The first gap of a non-separable two-dimensional optical lattice, without searching the zone

An atom in the infinite continuum has H = −(∂x² + 2∂y²) + V, of period 2π in each coordinate, with

V = −1.5 C₁ − C₂ + 0.6 C₃
C₁ = cos x
C₂ = cos y
C₃ = cos x cos y

All quantities are dimensionless, and Eₙ(k) is the nth Bloch level. Bound Δ = min E₂(k) − max E₁(k).

Bounds are rounded outwards (lower ones down, upper ones up). Percentages and bounds on Δ come from the printed numbers.

First compare with separable potentials. For factors in [−1, 1], a product falls short of 1 by at most the sum of their shortfalls, and is at most the mean of their squares. Both bounds are exact at the origin:

−1 + cos x + cos y ≤ C₃ ≤ 1/2 + (1/4) cos 2x + (1/4) cos 2y
V ≥ V₋ = −0.6 − 0.9 cos x − 0.4 cos y
V ≤ V₊ = 0.3 − 1.5 cos x + 0.15 cos 2x − cos y + 0.15 cos 2y

Their bands are sums of one-dimensional bands, whose edges are periodic or antiperiodic levels. Leaving out the constants:

axis | V₋: band 1 starts above | V₋: band 2 starts above | V₊: band 1 ends below
x | −0.319 | 0.576 | −0.658
y | −0.040 | 0.689 | −0.039

So E₁ ≤ 0.3 − 0.658 − 0.039 = −0.397 and, exciting along y, E₂ ≥ −0.6 − 0.319 + 0.689 = −0.23. That proves Δ ≥ 0.167.

Next put walls at x, y = ±π. Every Bloch state is allowed by free (Neumann) walls, and every state within hard (Dirichlet) walls obeys any Bloch condition. So at all k, E₂ is at least the second free level N₂, and E₁ at most the first hard level D₁. The box's states separate by parity. Term by term V ≥ −(1.5×1 + 1×1 + 0.6×1) = −3.1, and subdividing the cell proves V ≥ v = −1.91.

The factor cosⁿ(x/2) vanishes on the walls, and has ⟨−∂x²⟩ = n²/(8n − 4) and ⟨cos hx⟩ = n!²/[(n − h)!(n + h)!]. The product with n = 2 and 1 has kinetic energy 1/3 + 1/2, and ⟨C₁⟩ = 2/3, ⟨C₂⟩ = 1/2 and ⟨C₃⟩ = 1/3. So D₁ ≤ −0.466, which with the bound from V₋ gives Δ ≥ 0.236.

N₂ is the least of the second all-even free level and the other parities' lowest ones. To see how one is bounded, take the lowest that is odd only in y.

function | kinetic energy t | mean square
f₁ = sin(y/2) | 0.5 | 1/2
f₂ = cos x sin(y/2) | 1.5 | 1/4
f₃ = cos 2x sin(y/2) | 4.5 | 1/4
f₄ = sin(3y/2) | 4.5 | 1/2
f₅ = cos x sin(3y/2) | 5.5 | 1/4
f₆ = cos 2x sin(3y/2) | 8.5 | 1/4

C₁f₁ = f₂
C₂f₁ = −(1/2) f₁ + (1/2) f₄
C₃f₁ = −(1/2) f₂ + (1/2) f₅
Vf₁ = 0.5 f₁ − 1.8 f₂ − 0.5 f₄ + 0.3 f₅
C₁f₂ = (1/2) f₁ + (1/2) f₃
C₂f₂ = −(1/2) f₂ + (1/2) f₅
C₃f₂ = −(1/4) f₁ − (1/4) f₃ + (1/4) f₄ + (1/4) f₆
Vf₂ = −0.9 f₁ + 0.5 f₂ − 0.9 f₃ + 0.15 f₄ − 0.5 f₅ + 0.15 f₆

Orthogonal to f₁ and f₂, H ≥ t + v ≥ 4.5 − 1.91 = 2.59. So E = −0.01 is a lower bound if the Schur complement of H − E on f₁ and f₂ is nonnegative. Each other function lowers that by at most the product of its couplings over t + v − E, which leaves 1/2 × [[a, b], [b, c]], with
a = 1.01 − 0.25/2.6 − 0.045/3.6 ≥ 0.901
c = 1.005 − 0.4275/2.6 − 0.125/3.6 − 0.01125/6.6 ≥ 0.804
|b| = |−0.9 + 0.075/2.6 + 0.075/3.6| ≤ 0.851
As a > 0 and ac ≥ b², this level is at least −0.01. That is above the −0.23 from V₋.

In large bases of sines and cosines, Ritz's method and a Schur complement, with V ≥ −1.91 on the omitted functions, give:

walls | first function | its energy | lowest level | second level
free | 1 | 0 | [−0.798, −0.797] | [1.094, 1.095]
free | sin(y/2) | 1 | [0.05386, 0.05387] | –
free | sin(x/2) | 1 | [0.386, 0.387] | –
free | sin(x/2) sin(y/2) | 2.15 | [1.541, 1.542] | –
hard | cos(x/2) cos(y/2) | −0.35 | [−0.50564, −0.50563] | –

So N₂ ≥ 0.05386, from the sin(y/2) level, D₁ ≤ −0.50563, and Δ ≥ 0.55949. Conversely, E₂ ≤ 0.05387 at k = (0, 1/2) and E₁ ≥ −0.50564 at (1/2, 1/2), so Δ ≤ 0.55951. Reflected in the walls, a box's states are Bloch states, and here the walls lose nothing within the precision. Smaller bases, with at least one function for each level, fall short of that upper bound on Δ as follows.

kinetic energy up to | free functions | N₂ ≥ | D₁ ≤ | Δ ≥ | relative shortfall | time
1 | 5 | −1.18 | −0.34 | −0.84 | 250% | 56 ms
2.5 | 9 | −0.01 | −0.34 | 0.33 | 41% | 66 ms
5 | 16 | 0.0501 | −0.5031 | 0.5532 | 1.1% | 22 ms
10 | 28 | 0.05385 | −0.50553 | 0.55938 | 0.023% | 23 ms
20 | 51 | 0.05386 | −0.50563 | 0.55949 | 0.0036% | 29 ms

Moving one pair of walls to 0 and 2π gives N₂ ≥ −0.78 and D₁ ≤ 0.555 for x; N₂ ≥ −0.53 and D₁ ≤ 0.063 for y. Each of these fails to separate the bands.